Weighted cluster bounds for the Hubbard model on a two-dimensional net with four-rings, 8-rings and four sites per cell at n = 1

Spin-½ electrons move on an infinite two-dimensional lattice with sites A, B, C and D in each cell. Each cell's bonds, with the far end's cell offset in brackets, are of four types:
  α: A–C, B–D
  β: A–D
  γ: B–C
  δ: C–C(1,0), B–B(1,1)
Coordination numbers are 2 for A and D, and 4 for B and C.

  H = −Σ_bonds t T_ij + Σ_sites (U/2) q_i²,

with T_ij = Σ_σ (c†_iσ c_jσ + h.c.) and q_i = n_i − 1. Here t = 1 and U = 8. There is n = 1 electron per site, and e is the ground-state energy per site. How well do clusters of 2 to 8 sites, and stars, bound e from below?

Bounds are rounded outwards (lower ones down, upper ones up), and levels are rounded down unless marked “about”. Gaps and percentages come from the printed numbers.

Single bonds. Sharing each site's terms equally among its bonds writes H as a sum of two-site operators h.
  α, 2 per cell (1 = A, 2 = C): h = −T_12 + 2 q_1² + q_2². With N = 0 to 4 electrons the lowest levels are 3, 1.5 − 0.5√5 ≥ 0.3819, −1, 1.5 − 0.5√5 ≥ 0.3819 and 3.
  β, 1 per cell (1 = A, 2 = D): h = −T_12 + 2(q_1² + q_2²). The levels are 4, 1, 2 − 2√2 ≥ −0.8285, 1 and 4.
  γ, 1 per cell (1 = B, 2 = C): h = −T_12 + (q_1² + q_2²). The levels are 2, 0, 1 − √5 ≥ −1.2361, 0 and 2.
  δ, 2 per cell (1 = C, 2 = C): the same h as γ.
The minima add, so e ≥ [2 × (−1) − 0.8285 − 1.2361 + 2 × (−1.2361)]/4 = −1.6342.

Stars. Give each site its own terms and half of each of its bonds. Its neighbours then enter through a single orbital 2, with hopping ½√(Σt²).
  A and D: Σt² = 2 × 1², so h = −√0.5 T_12 + 4 q_1², with lowest levels 4, 2 − 1.5√2 ≥ −0.1214, 2 − √6 ≥ −0.4495, 2 − 1.5√2 ≥ −0.1214 and 4 for N = 0 to 4.
  B and C: Σt² = 4 × 1², so h = −T_12 + 4 q_1², with lowest levels 4, 2 − √5 ≥ −0.2361, 2 − 2√2 ≥ −0.8285, 2 − √5 ≥ −0.2361 and 4 for N = 0 to 4.
So e ≥ [2 × (−0.4495) + 2 × (−0.8285)]/4 = −0.6390.

Upper bounds come from trial states. Uncorrelated sites, filled at random so as to minimize just the on-site terms, have energy 0. A Hartree–Fock state in a doubled cell (local spins up to 0.47, hardly any net spin) gives e ≤ −0.3583. Separate strips holding 11/12 of the bonds, in matrix-product states of bond dimension 120, give e ≤ −0.3963. A gap is the distance from a lower bound to −0.3963, relative to the energy 0.3963 gained over the uncorrelated sites.

Anderson's clusters. Averaging a ground state over the lattice's symmetries keeps its energy and gives equivalent terms equal means. The equivalent sites are A ~ D and B ~ C. So if a cluster operator h has the same total coefficient, for each type of term, as one cell of H, then 4e = ⟨h⟩, which is at least the lowest level λ of h over all sectors of particle number and Sᶻ. Particle–hole symmetry makes a chemical potential unnecessary. A cluster's means refer to the lowest state of h, or to a mixture if there are several. Several clusters (I, II, …) may share h, and then their λ add. In equal sharing, each of them counts once for every symmetric copy that it has per cell. The table gives the lower bound on e when each total is shared equally, and when the shares are optimized. Sites are named by position, so B10 is site B of cell (1,0).
row | sites | shape | bonds | largest sector | equal weights | optimized | gap | seconds
(a) | A00 B00 C00; A00 B00 D00; A00 C00 C10 | path; path; path | 1α 1γ; 1α 1β; 1α 1δ | 9 | −1.2068 | −1.0530 | 166% | 0.1
(b) | A00 B00 D00; B00 C00 C10 | path; path | 1α 1β; 1γ 1δ | 9 | −1.2197 | −0.9726 | 145% | <0.1
(c) | A00 B00 C00 D00; A00 B00 C00 C10 | 4-ring; star | 2α 1β 1γ; 1α 1γ 1δ | 36 | −0.9963 | −0.7236 | 83% | 0.1
(d) | A00 B00 C00 D00; A00 B00 D00 B11 | 4-ring; path | 2α 1β 1γ; 1α 1β 1δ | 36 | −1.0360 | −0.9780 | 147% | 0.1
(e) | A00 B00 C00 D00 C10 | 4-ring, one dangling site | 2α 1β 1γ 1δ | 100 | −0.8136 | −0.6885 | 74% | <0.1
(f) | A00 B00 C00 D00 A10 C10 | 4-ring, two dangling sites | 3α 1β 1γ 1δ | 400 | −0.8279 | −0.6857 | 73% | 0.2
(g) | B00 A11 B11 C11 D11 B22 | 4-ring, two dangling sites | 2α 1β 1γ 2δ | 400 | −0.6405 | −0.5137 | 30% | 0.2
(h) | A00 B00 C00 D00 A10 B10 C10 | 4-ring, three dangling sites | 3α 1β 2γ 1δ | 1225 | −0.8927 | −0.6642 | 68% | 1
(i) | B00 C01 A11 B11 C11 D11 C21 | 4-ring, three dangling sites | 2α 1β 1γ 3δ | 1225 | −0.6327 | −0.5072 | 28% | 0.6
(j) | A00 B00 C00 D00 A10 B10 C10 D10 | two 4-rings | 4α 2β 2γ 1δ | 4900 | −0.8528 | −0.6562 | 66% | 6
(k) | B00 C01 A11 B11 C11 D11 C21 B22 | 4-ring, four dangling sites | 2α 1β 1γ 4δ | 4900 | −0.6198 | −0.4855 | 23% | 2
With equal weights (f), (h) and (j) each lose to some smaller cluster. Optimized, (g) with 6 sites beats every equal-weight row. At equal size, optimized (k) beats (j) despite having fewer bonds.

Number the sites as listed, from 1. Row (a) has bonds α 13, γ 23 in I, α 23, β 13 in II and α 12, δ 23 in III. Its optimized weights round to
  h on I = −0.4 T_13 − T_23 − 0.01 q_1² + 0.75 q_2² + 1.94 q_3².
  h on II = −0.79 T_23 − T_13 + 1.37 q_1² + 6.66 q_3² − 0.07 q_2².
  h on III = −0.81 T_12 − 2 T_23 − 0.02 q_1² + 3.88 q_2² + 1.5 q_3².
With 0, 1, 2, … electrons the lowest levels are about 2.68, 0.12, −1.177, −1.177, −1.177, 0.12, 2.68 on I; 7.96, 1.03, −0.671, −0.675, −0.671, 1.03, 7.96 on II; 5.36, 0.25, −2.359, −2.361, −2.359, 0.25, 5.36 on III. The proved minima give e ≥ [−1.1774 − 0.6747 − 2.3606]/4 ≥ −1.0532. A separate certificate, not shown, has less rounded coefficients, and its own minima over all particle numbers give −1.0530.

Row (f) has bonds α 13 24 56, β 14, γ 23, δ 36. Its optimized weights round to
  h = −1.45 T_13 − 0.41 T_24 − 0.14 T_56 − T_14 − T_23 − 2 T_36 + 5 q_1² + 2.78 q_4² + 0.22 q_5² − 0.09 q_2² + 6.35 q_3² + 1.74 q_6².
The levels are about 16.00, 8.09, 2.59, −0.22, −2.52, −2.747, −2.743, −2.747, −2.52, −0.22, 2.59, 8.09, 16.00. The proved minimum gives e ≥ −2.7466/4 ≥ −0.6867. A separate certificate with less rounded coefficients gives −0.6857.

Row (g) has bonds α 24 35, β 25, γ 34, δ 13 36. Its optimized weights round to
  h = −0.48 T_24 − 1.52 T_35 − T_25 − T_34 − 2(T_13 + T_36)/2 + 2.92 q_2² + 5.08 q_5² + 0.53(q_1² + q_6²)/2 + 7.35 q_3² + 0.12 q_4².
The levels are about 16.00, 7.55, 2.01, −0.76, −1.71, −1.91, −2.055, −1.91, −1.71, −0.76, 2.01, 7.55, 16.00. The proved minimum gives e ≥ −2.0548/4 = −0.5137.

Row (k) has bonds α 35 46, β 36, γ 45, δ 14 25 48 57. In its certificate, h is the sum over rows of the coefficient times the average of the operators.
operators | equal share | mean at equal shares (uncertified) | optimized coefficient, rounded
q_i² on B and C, total 8:
  q_1², q_2², q_7², q_8² | 2/3 | 0.06 | 0.41
  q_4², q_5² | 1/3 | 0.24 | 7.59
The terms that leave no choice add −2(T_35 + T_46)/2 − T_36 − T_45 − 2(T_14 + T_25 + T_48 + T_57)/4 + 8(q_3² + q_6²)/2.
The levels are about 16.00, 10.06, 4.89, 1.79, −1.21, −1.49, −1.80, −1.87, −1.942, −1.87, −1.80, −1.49, −1.21, 1.79, 4.89, 10.06, 16.00. The proved minimum gives e ≥ −1.9417/4 ≥ −0.4855. Equal weights let ⟨q_4²⟩ exceed ⟨q_1²⟩ by 0.18, and the optimum brings both to about 0.14.

Reweighting (k) gains 0.1343, or 60% of its gap at equal weights.

The gap 0.0892 of (k) splits among the terms of H by the difference of their uncertified means:
term | coefficient per site | mean in the bound | in the best trial state | part of the gap
T_ij on α bonds | −0.5 | 0.45636 | 0.51295 | −0.0283
T_ij on β bonds | −0.25 | 0.73246 | 0.65571 | 0.0192
T_ij on γ bonds | −0.25 | 0.52930 | 0.48155 | 0.0119
T_ij on δ bonds | −0.5 | 0.74103 | 0.37325 | 0.1839
q_i² on A and D | 2 | 0.07305 | 0.06737 | −0.0114
q_i² on B and C | 2 | 0.14131 | 0.09814 | −0.0863
These approximate parts add up to 0.0890.

Result: −0.4855 ≤ e ≤ −0.3963, a gap of 23%. The lower bound comes from row (k), as worked above. The best mean-field energy found, −0.3583, is too high by 0.0380 to 0.1272.